A parabolic quantum dot with Dresselhaus coupling in a magnetic field

An electron in the continuum plane has H = ½π² + 4.5r² + (1/3)(σ_xπ_x − σ_yπ_y) + σ_z, with π = p + 1.25(−y, x) for a field B = 2.5, Pauli matrices σ and ħ = m = e = 1. Enclose E, the second level with J = L_z − σ_z/2 = 1/2.

Bounds, including intermediate ones, are rounded outwards (lower ones down, upper ones up). Relative gaps come from the printed numbers.

The Fock–Darwin frequencies are Ω = √(9 + 1.5625) = 3.25 and Ω ± B/2 = 4.5 and 2. With n₊ and n₋ circular quanta, L_z = n₊ − n₋ and the energy is 3.25 + 4.5n₊ + 2n₋ + σ_z. The coupling raises n₊ while turning ↓ to ↑, with the squared element (1/3·4.5)²(n₊ + 1)/3.25 = (9/13)(n₊ + 1), and raises n₋ while turning ↑ to ↓, with (16/117)(n₋ + 1). The sector is a chain with energies aᵢ and bonds bᵢ from i to i + 1:
i | n₊, n₋, spin | aᵢ | bᵢ²
0 | 0, 0, ↓ | 2.25 | 9/13
1 | 1, 0, ↑ | 8.75 | 16/117
2 | 1, 1, ↓ | 8.75 | 18/13
3 | 2, 1, ↑ | 15.25 | 32/117
4 | 2, 2, ↓ | 15.25 | 27/13
5 | 3, 2, ↑ | 21.75 | 16/39
6 | 3, 3, ↓ | 21.75 | 36/13
7 | 4, 3, ↑ | 28.25 | 64/117

Cutting the chain gives upper bounds. For lower bounds, Cauchy–Schwarz trades each bond b of the tail for shifts −w and −b²/w of its two sites. If the tail then stays above ε, there are at most as many levels below ε as negative pivots dᵢ = aᵢ − ε − bᵢ²/dᵢ₊₁.

Keep 3 sites, with w alternating between 0.21 and 0.041 from b₂ on. Site 3 becomes 15.25 − 0.041 − (18/13)/0.21 ≥ 8.61, and site 4 becomes 15.25 − 0.21 − (32/117)/0.041 ≥ 8.36. Every two sites these rise by 3.2 and 3.2. At ε = 8.29:
  d₂ = 0.46 − 0.21 ≈ 0.250
  d₁ = 0.46 − (16/117)/0.250 ≈ −0.0870
  d₀ = −6.04 + (9/13)/0.0870 ≈ 1.9
With one negative pivot, E ≥ 8.29. The plain cut at ε = 8.44 has
  d₂ = 0.31
  d₁ = 0.31 − (16/117)/0.310 ≈ −0.1311
  d₀ = −6.19 + (9/13)/0.1311 ≈ −0.91
With two negative pivots, E ≤ 8.44.

Keep 6 sites, with w alternating between 0.031 and 0.14 from b₅ on. Site 6 becomes 21.75 − 0.14 − (16/39)/0.031 ≥ 8.375922249, and site 7 becomes 28.25 − 0.031 − (36/13)/0.14 ≥ 8.438780219. Every two sites these rise by 2.1 and 1.6. At ε = 8.304985342:
  d₅ = 13.445014658 − 0.031 ≈ 13.414015
  d₄ = 6.945014658 − (27/13)/13.414015 ≈ 6.7901823
  d₃ = 6.945014658 − (32/117)/6.7901823 ≈ 6.904735287
  d₂ = 0.445014658 − (18/13)/6.904735287 ≈ 0.24448338098
  d₁ = 0.445014658 − (16/117)/0.24448338098 ≈ −0.1143368047
  d₀ = −6.054985342 + (9/13)/0.1143368047 ≈ 0.00000014
With one negative pivot, E ≥ 8.304985342. The plain cut at ε = 8.304985385 has
  d₅ = 13.445014615
  d₄ = 6.945014615 − (27/13)/13.4450146 ≈ 6.79053928
  d₃ = 6.945014615 − (32/117)/6.79053928 ≈ 6.9047373613
  d₂ = 0.445014615 − (18/13)/6.9047373613 ≈ 0.24448339822
  d₁ = 0.445014615 − (16/117)/0.24448339822 ≈ −0.11433680824
  d₀ = −6.054985385 + (9/13)/0.11433680824 ≈ −0.000000092
With two negative pivots, E ≤ 8.304985385.

In exact arithmetic, with gaps relative to the oscillator energy 3.25:
sites | first w | lower | upper | relative gap | seconds
2 | 0.58 | 8.28 | 8.86 | 0.18 | 0.04
3 | 0.21 | 8.29 | 8.44 | 0.046 | 0.04
4 | 0.041 | 8.30497 | 8.30578 | 2.5e-4 | 0.04
5 | 0.16 | 8.304984 | 8.305004 | 6.2e-6 | 0.04
6 | 0.031 | 8.304985342 | 8.304985385 | 1.3e-8 | 0.04

The eigenstate's weights on sites 0 to 5 are about 0.0056, 0.2964, 0.6781, 0.0197, 1.2e-4 and 1.3e-6 (uncertified). They give ⟨σ_z⟩ ≈ −0.368.

The lowest level at six values of J:
J | without the coupling | lower | upper
3/2 | 6.75 | 6.54291 | 6.54292
1/2 | 2.25 | 2.14485 | 2.14486
−1/2 | 4.25 | 3.82650 | 3.82651
−3/2 | 6.25 | 5.67536 | 5.67537
−5/2 | 8.25 | 7.55898 | 7.55899
−7/2 | 10.25 | 9.46072 | 9.46073
Of these, J = 1/2 is the lowest. Any other J has n₊ ≥ 2 or n₋ ≥ 4, so its quanta carry at least 8. Completing squares with a share 0.15 of that energy absorbs the coupling, and leaves at least 3.25 + 0.85·8 + min(−1 − (2/13)/0.15, 1 − (8/117)/0.15) ≥ 8.024, so J = 1/2 is the ground state.